An electron in a half disc with a harmonic potential: local-energy bounds

In effective atomic units, H = −½∇² + ½r² acts in the 2D continuum region r < 1.5, 0 < φ < π, with ψ = 0 at r = 1.5 and ψ = 0 on the flat part of the boundary. Bound E, the lowest level with the angular factor sin φ, from both sides. Levels are counted within that sector.

Bounds, including intermediate ones, are rounded outwards (lower ones down, upper ones up). Gaps and shortfalls come from the printed numbers.

Since ½r² ≥ 0, and the lowest level without it is at least 3.262, E ≥ 3.262.

The angular factor is an eigenfunction of the angular Laplacian with eigenvalue −1. Put r = 1.5x and write the radial function as r f(x). On 0 < x < 1,
  Hf = [−16x f″ − 48f′ + 81x³ f]/(72x).
The boundary condition is f(1) = 0. If f > 0 inside, E lies between the extremes of the local energy e = Hf/f (Barta). For e to stay finite, f needs f′(0) = 0 and f″(1) = −3f′(1).

For f = a₀ + a₁x + a₂x² + a₃x³ that means a₁ = 0, a₀ + a₁ + a₂ + a₃ = 0 and 3a₁ + 8a₂ + 15a₃ = 0, so f = 7 − 15x² + 8x³ = (1 − x)(7 + 7x − 8x²). Then e = (640 + 189x² + 189x³ − 216x⁴)/(168 + 168x − 192x²), which is least near x = 0.32 and greatest at x = 1, so 3.28 ≤ E ≤ 401/72.

Degree 4 allows:
  f = (1 − x)(3 + 3x − 6x² + 2x³) = 3 − 9x² + 8x³ − 2x⁴,
  f′ = −18x + 24x² − 8x³,
  f″ = −18 + 48x − 24x²,
  72x·Hf = 1152x − 1920x² + 1011x³ − 729x⁵ + 648x⁶ − 162x⁷,
  e = (384 − 256x + 81x² + 81x³ − 162x⁴ + 54x⁵)/(72 + 72x − 144x² + 48x³).
Expand both polynomials in x^j(1 − x)^(5 − j):
j | numerator | denominator | ratio
0 | 384 | 72 | 5.33
1 | 1664 | 432 | 3.85
2 | 2897 | 864 | 3.35
3 | 2628 | 768 | 3.42
4 | 1139 | 312 | 3.65
5 | 182 | 48 | 3.79
The denominators are positive, so f has no other zero and e is a weighted mean of the ratios. Rows 2 and 0, rounded outwards, prove 3.35 ≤ E ≤ 5.34.

Degree 8 does better:
  f = (1 − x)(25 + 25x − 26x² − 26x³ + 13x⁴ + 19x⁵ − 15x⁶ + 3x⁷) = 25 − 51x² + 39x⁴ + 6x⁵ − 34x⁶ + 18x⁷ − 3x⁸,
  f′ = −102x + 156x³ + 30x⁴ − 204x⁵ + 126x⁶ − 24x⁷,
  f″ = −102 + 468x² + 120x³ − 1020x⁴ + 756x⁵ − 168x⁶,
  72x·Hf = 6528x − 12951x³ − 3360x⁴ + 21981x⁵ − 18144x⁶ + 6999x⁷ + 486x⁸ − 2754x⁹ + 1458x¹⁰ − 243x¹¹,
  e = (2176 + 2176x − 2141x² − 3261x³ + 4066x⁴ − 1982x⁵ + 351x⁶ + 513x⁷ − 405x⁸ + 81x⁹)/(600 + 600x − 624x² − 624x³ + 312x⁴ + 456x⁵ − 360x⁶ + 72x⁷).
Expand both polynomials in x^j(1 − x)^(9 − j):
j | numerator | denominator | ratio
0 | 2176 | 600 | 3.6267
1 | 21760 | 6000 | 3.6267
2 | 93603 | 25776 | 3.6314
3 | 225464 | 62208 | 3.6244
4 | 335571 | 92664 | 3.6214
5 | 320994 | 88416 | 3.6305
6 | 197568 | 54264 | 3.6409
7 | 75722 | 20784 | 3.6433
8 | 16515 | 4536 | 3.6409
9 | 1574 | 432 | 3.6435
Rows 4 and 9, rounded outwards, prove 3.6213 ≤ E ≤ 3.6436. Subdivision sharpens that to 3.6266 ≤ E ≤ 3.6436, with e least at x = 0.

The next level in the sector is Δ ≈ 7.68 higher. Polynomials fitted to flatten e about a numerical solution's energy, checked exactly, give:
degree | lower | upper | gap/Δ | seconds
5 | 3.52 | 3.75 | 0.030 | 0.007
7 | 3.6272 | 3.6372 | 0.0013 | 0.01
9 | 3.63207 | 3.63236 | 3.8e-5 | 0.02
11 | 3.6322163 | 3.6322220 | 7.4e-7 | 0.02

At E ≈ 3.632 the eigenfunction's series begins 1 − 2.04x² + 1.60x⁴, and f/25 begins 1 − 2.04x² + 1.56x⁴ + 0.24x⁵. The printed f of degree 8 has ⟨r⟩ ≈ 0.8157, against 0.8154 for the eigenfunction (both uncertified). Its bounds are 0.0022 Δ apart, while its mean energy is only 3.5e-7 Δ above E (from unrounded values). The comparison bound falls short of the best upper bound by 0.048 Δ (potential's minimum).

The sector's lowest level of H + gr² is concave in g, with slope ⟨r²⟩. Local-energy bounds put it above 3.70483 at g = 0.1, above 3.55917 at g = −0.1 and below 3.63222 at g = 0. The two chords give 0.7261 ≤ ⟨r²⟩ ≤ 0.7305.